Free energy of the spin-½ transverse-field Ising model on the simple cubic lattice with two types of bond at T = 2

The infinite simple cubic lattice has sites A and B in each cell (x,y,z). With a bare letter meaning cell 0, the bonds of type 1 are the translates of A–A(0,1,0), A–A(0,0,1), A–B, B–B(0,1,0) and B–B(0,0,1); those of type 2 are the translates of A–B(−1,0,0). Each site has Pauli matrices X, Y, Z, and H is the sum of XᵢXⱼ over bonds of type 1, −(1/2) XᵢXⱼ over bonds of type 2 and −2 Zᵢ over sites. Bound f = −T ln tr e^(−H/T) per site.

Bounds are rounded outwards (lower ones down, upper ones up). Gaps and their scale Δ come from the printed numbers, and Δ is rounded up.

Cover the lattice with copies of a tile of N sites. The product of their Gibbs states gives Nf ≤ −T ln tr e^(−H_tile/T) + ⟨cut bonds⟩ (Gibbs–Bogoliubov).

The tile 1 = A, 2 = B has these levels.
even number of ↓: on ↑↑, ↓↓, [−4, 1; 1, 4] gives −√17, √17
odd number of ↓: on ↑↓, ↓↑, [0, 1; 1, 0] gives −1, 1
The trace is e^(2.062) + e^(1/2) + e^(−1/2) + e^(−2.06) ≈ 10.24, and the cut bonds average zero, so f ≤ −2.3263.

The tile 1 = A(0,0,−1), 2 = B(0,0,−1), 3 = A, 4 = B, repeated by (1,0,0), (0,1,0) and (0,0,2), has these levels.
even number of ↓: the characteristic polynomial has the factor E⁴ − 80E² + 512, and the levels are −8.543, −2.649, 0 (×4), 2.649, 8.543
odd number of ↓: −2 − 2√5, −4 (×2), 2 − 2√5, −2 + 2√5, 4 (×2), 2 + 2√5
With them unrounded, the trace is e^(4.27) + e^(3.24) + 2e^(2) + e^(1.32) + e^(1.24) + … ≈ 123.93, so f ≤ −2.4098.

These are the bounds from the tiles found to keep the most squared coupling, with times that leave out that search.
N | bonds kept | f ≤ | time
2 | 1 of 6 | −2.3263 | <0.01 s
4 | 4 of 12 | −2.4098 | <0.01 s
6 | 7 of 18 | −2.4393 | <0.01 s
8 | 12 of 24 | −2.5146 | 0.02 s

Now order the sites by z, then y, then x, then letter. Give each a shield, a few earlier sites, and let h be its bonds to earlier sites plus its field. By strong subadditivity, f is at least the mean over sites of ⟨h⟩ − T[S(site and shield) − S(shield)]. Each term alone is at least −T ln λmax(R), where R is e^(−h/T) traced over the site.
A has the earlier neighbours B(−1,0,0), A(0,−1,0), A(0,0,−1), and R has eigenvalues 3.160 (×4), 3.777 (×2), 5.159 (×2). Its shield then grows by B(0,−1,0).
B has the earlier neighbours A, B(0,−1,0), B(0,0,−1), and R has eigenvalues 3.386 (×6), 6.231 (×2). Its shield then grows by B(0,1,−1).
So −ln(5.159 × 6.231) gives f ≥ −3.48. The Markov entropy decomposition instead minimizes that mean over density matrices that agree wherever their images under H's symmetries overlap, with shields grown to k sites. Its gap to the best tiling's f ≤ −2.5146 is given relative to Δ = 1.78, the most that the best lower bound lets f lie below −T ln 2.
k | unknown averages | f ≥ | gap/Δ | time
3 | 78 | −3.2452 | 41% | 0.3 s
4 | 399 | −3.1581 | 36% | 2 s

These are some uncertified averages in the density matrices that attain those bounds, with a dash where none of them holds the sites.
average | k = 3 | k = 4
⟨XX⟩ on A, A(0,1,0) | −0.744 | −0.785
⟨XX⟩ on A, B | −0.745 | −0.802
⟨XX⟩ on A, B(−1,0,0) | 0.740 | 0.788
⟨Z⟩ on A | 0.379 | 0.387
⟨XX⟩ on A, B(0,−1,0) | 0.858 | 0.783
⟨XX⟩ on B(−1,0,0), A(0,−1,0) | −0.858 | −0.833
⟨XX⟩ on B(−1,0,0), B(0,−1,0) | – | 0.833
⟨XX⟩ on A(0,−1,0), A(0,0,−1) | 0.857 | 0.799
⟨XX⟩ on A(0,0,−1), B(0,−1,0) | – | −0.850

For comparison, the high-temperature series −T ln 2 − (53/16)T⁻¹ + (1073/384)T⁻³ is no bound. It is set beside the bounds on f here.
T | k = 3 ≥ | tiles ≤ | series
8 | −6.227 | −5.883 | −5.954
4 | −3.978 | −3.421 | −3.557
2 | −3.246 | −2.514 | −2.693
1 | −3.126 | −2.302 | −1.211
1/2 | −3.123 | −2.260 | 15.383